Casimir inequalities for a spin-½ Heisenberg strip with four sites, one triangle and one square per cell

Each cell n ∈ ℤ has spins aₙ, bₙ, cₙ and dₙ of length ½ (ħ = 1), and

H = Σₙ [−2 (aₙ·bₙ + bₙ·cₙ + aₙ·cₙ) + cₙ·dₙ + dₙ·aₙ₊₁ + dₙ·dₙ₊₁].

Bound the ground-state energy per cell, e, in exact rationals by adding angular momenta.

Bounds and percentage ranges are rounded outwards (lower ends down, upper ends up), but a fraction's decimal after ≈ is rounded to the nearest. The gap and percentages come from the printed bounds.

Averaged over n, let x = ⟨aₙ·bₙ + bₙ·cₙ⟩/2, y = ⟨aₙ·cₙ⟩, z = ⟨cₙ·dₙ + dₙ·aₙ₊₁⟩/2 and u = ⟨dₙ·dₙ₊₁⟩, so that e = −4x − 2y + 2z + u. A block here is two groups of spins, with one coupling inside each and one between them. The pairs in a group of total length A add up to [A(A + 1) − Σs(s + 1)]/2, and groups of lengths A ≥ B have a scalar product in [−B(A + 1), AB]. A block's lowest level, averaged over its images under the lattice's symmetries, is a linear inequality on the means, and a linear program combines these.

Single bonds give x ≤ 1/4, y ≤ 1/4, z ≥ −3/4 and u ≥ −3/4, so e ≥ −1 − 1/2 − 3/2 − 3/4 = −15/4 = −3.75.

Blocks of three spins:
- d₁·(c₁ + a₂) ≥ −½×(1 + 1), so z ≥ −1/2 (the last optimum had −3/4).
- d₁·(a₂ + d₂) ≥ −½×(1 + 1), so z + u ≥ −1 (was −3/2).
Then e = −4x − 2y + z + (z + u) ≥ −1 − 1/2 − 1/2 − 1 = −3. An optimal point is x = 1/4, y = 1/4, z = −1/2, u = −1/2.

Blocks of four spins:
- d₁·(c₁ + a₂ + d₂) ≥ −½×(3/2 + 1), so 2z + u ≥ −5/4 (was −3/2).
Then e = −4x − 2y + (2z + u) ≥ −1 − 1/2 − 5/4 = −11/4 = −2.75. An optimal point is x = 1/4, y = 1/4, z = −5/12, u = −5/12. Such blocks of five or six gain nothing in x, y, z and u alone.

Bring in the uncoupled p = ⟨aₙ·dₙ + dₙ·cₙ₊₁⟩/2, which must cancel in the end:
- With c₁ + d₁ of length 0 or 1, −2 a₁·(c₁ + d₁) + c₁·d₁ is at least 0 − 3/4 = −3/4 or −1 + 1/4 = −3/4, so −2y + z − 2p ≥ −3/4.
- (d₁ + a₂ + d₂)² ≥ 3/4 (spin ½ or more) puts its three pairs' sum at or above (3/4 − 3×3/4)/2, so z + u + p ≥ −3/4.
Then e = −4x − y + (1/2)(−2y + z − 2p) + (1/2)z + (z + u + p) ≥ −1 − 1/4 − 3/8 − 1/4 − 3/4 = −21/8 = −2.625. An optimal point is x = 1/4, y = 1/4, z = −1/2, u = −1/8, p = −1/8.

Bring in the uncoupled q = ⟨cₙ·aₙ₊₁⟩ and r = ⟨cₙ·dₙ₊₁ + dₙ·aₙ₊₂⟩/2, which must cancel in the end:
- With c₁ + a₂ + d₂ of length ½ or 3/2, 3 d₁·(c₁ + a₂ + d₂) + c₁·a₂ + c₁·d₂ + a₂·d₂ is at least −9/4 − 3/4 = −3 or −15/4 + 3/4 = −3, so 6z + 3u + p + q + r ≥ −3.
- With a₂ + d₂ of length 0 or 1, −2 c₁·(a₂ + d₂) + a₂·d₂ is at least 0 − 3/4 = −3/4 or −1 + 1/4 = −3/4, so p − 2q − 2r ≥ −3/4.
Then e = −4x − (4/3)y + (1/3)(−2y + z − 2p) + (1/3)(z + u + p) + (2/9)(6z + 3u + p + q + r) + (1/9)(p − 2q − 2r) ≥ −1 − 1/3 − 1/4 − 1/4 − 2/3 − 1/12 = −31/12 ≈ −2.5833. An optimal point is x = 1/4, y = 1/4, z = −5/12, u = −1/4, p = −1/12, q = 1/12, r = 1/4.

All two-group blocks of up to six among nine consecutive spins (ordered a₁, b₁, c₁, d₁, a₂, …), with 20 unknowns, give e ≥ −2.5214 from 16 inequalities, a separate certificate that is not printed. The uncoupled p, q and r were picked with hindsight, by trying subsets of the means in this program's certificate.

From above, take products of blocks in which two groups at full length are coupled to their least total spin. The projection theorem gives the moments, and a bond between blocks has their product. Periods of 1 and 2 cells were searched.
- Single spins, repeated every cell: point a₁, b₁, c₁ up and d₁ down. Then x = 1/4, y = 1/4, z = −1/4 and u = 1/4, so e ≤ −7/4 = −1.75.
- Pairs, repeated every two cells: couple d₁ with d₂ to a singlet, so that ⟨d₁·d₂⟩ = −3/4; point a₁, b₁, c₁, a₂, b₂, c₂ up. Then x = 1/4, y = 1/4, z = 0 and u = (−3/4 + 0)/2 = −3/8, so e ≤ −15/8 = −1.875.
- Up to five spins, repeated every cell: couple b₁ + c₁ + a₂ (spin 3/2) with d₁ to total spin 1, pointing up, so that, for example, ⟨b₁·d₁⟩ = −5/12, ⟨bᶻ₁⟩ = 5/12 and ⟨dᶻ₁⟩ = −1/4. Then x = (25/144 + 1/4)/2 = 61/288, y = 25/144, z = −5/12 and u = 1/16, so e ≤ −283/144 ≈ −1.9653.

Numerically, weighted clusters of 13 spins certify e ≥ −2.196 (4 s for the best cluster tried), and a matrix-product state of bond dimension 32 certifies e ≤ −2.176 (1 s). The gap between the rational bounds −2.5214 (from all two-group blocks) and −283/144 is 0.556, about 26% of |e| ≈ 2.176. By the numerical bounds, the rational lower bound's own error is 58 to 63% of that gap.

The matrix-product state has x = 0.2385, y = 0.2187, z = −0.3536, u = −0.0780, p = −0.1404, q = 0.1940 and r = 0.0078 (uncertified). Its excess over −31/12 is the sum of each inequality's slack times its multiplier:

inequality | slack | multiplier | product
x ≤ 1/4 | 0.0115 | 4 | 0.0460
y ≤ 1/4 | 0.0313 | 4/3 | 0.0417
−2y + z − 2p ≥ −3/4 | 0.2398 | 1/3 | 0.0799
z + u + p ≥ −3/4 | 0.1780 | 1/3 | 0.0593
6z + 3u + p + q + r ≥ −3 | 0.7058 | 2/9 | 0.1568
p − 2q − 2r ≥ −3/4 | 0.2060 | 1/9 | 0.0229

These products, from the rounded means, add up to 0.4066.